Stability against breakup of charges (+2, +1, −1, −1) of masses (2, 1.5, 1, 1)

Four point charges move in continuous three-dimensional space, with H = Σ pᵢ²/2mᵢ + Σᵢ<ⱼ qᵢqⱼ/rᵢⱼ and ħ = 1. Particles 1 to 4 have charges +2, +1, −1, −1 and masses 2, 1.5, 1, 1. E is the bottom of the spectrum, at zero total momentum, with identical particles symmetric in space. Labels such as 13 name groups of particles. Is there a bound state, and by how much?

All bounds are rounded outwards (lower ones down, upper ones up). Percentages come from the printed numbers and, except the first trial function's, are rounded down.

By the HVZ theorem the continuum starts at the lowest breakup into two fragments. A trial energy proves binding only against lower bounds on those. A fragment with no attraction counts as 0, and a pair with attraction −g/r and ν = 1/mᵢ + 1/mⱼ has −g²/(2ν). Triples are bounded below by a verified local energy (Barta) or by their pairs. Upper bounds come from Gaussians or from their own breakups. Rounded outwards:
13, 14: g = 2, ν = 1.5, energy [−1.333334, −1.333333]
23, 24: g = 1, ν = 5/3, energy −0.3
123, 124: [−1.335030, −1.333333], not shown to be below its pair 13
134: [−1.937550, −1.934331], at least 45% below its pair 13
234: [−0.315585, −0.313674], at least 4.5% below its pair 23

The breakups, up to symmetry, are:
fragments | their charges | energy
134 + 2 | 0, +1 | [−1.937550, −1.934331]
13 + 24 | +1, 0 | [−1.633334, −1.633333]
123 + 4 | +2, −1 | [−1.335030, −1.333333]
234 + 1 | −1, +2 | [−0.315585, −0.313674]
12 + 34 | +3, −2 | 0
The lowest is 134 + 2.

A first trial function is exp(−Σ aᵢⱼrᵢⱼ²), with a₁₃ = a₁₄ = 0.34, a₂₃ = a₂₄ = 6.9×10⁻⁴ and the rest zero. Its kinetic energy is (3/2)Σaν ≈ (3/2)(2 × 0.34 × 1.5 + 2 × 6.9×10⁻⁴ × 5/3) ≈ 1.533. Each ⟨1/r⟩ is √(8/(πΩ)), where Ω is the pair's resistance in a network of conductances aᵢⱼ: Ω₁₂ = 726.1, Ω₁₃ = Ω₁₄ = 2.938, Ω₂₃ = Ω₂₄ = 726.1, Ω₃₄ = 5.870. The potential energy is 2 × 0.05922 − 4 × 0.9310 − 2 × 0.05922 + 0.6586 ≈ −3.065. The total, about −1.532, is 21% short of −1.937550.

Sums of such Gaussians, symmetrized and with every aᵢⱼ locally optimized as a random search adds terms, under a growing cap on their widths, give in ball arithmetic the upper bounds U. Margins are relative, and rounded down.
Gaussians | U | margin below −1.937550 | below −1.934331 (no proof) | seconds
1 | −1.7093 | −11.8% | −11.7% | 0.08
3 | −1.9076 | −1.55% | −1.39% | 0.3
8 | −1.9313 | −0.323% | −0.157% | 0.8
20 | −1.933985 | −0.184% | −0.0179% | 1.8
60 | −1.934116 | −0.178% | −0.0112% | 3.6
200 | −1.934307 | −0.168% | −0.00125% | 15

The best U stays 2.4×10⁻⁵ above the fragments' upper bound, with ⟨r₂₃⟩ = 200 in the last trial state. So no binding is found, though these bounds don't exclude it. A separate splitting of H into triples gives E ≥ −1.9829, so the binding energy is at most 0.0486.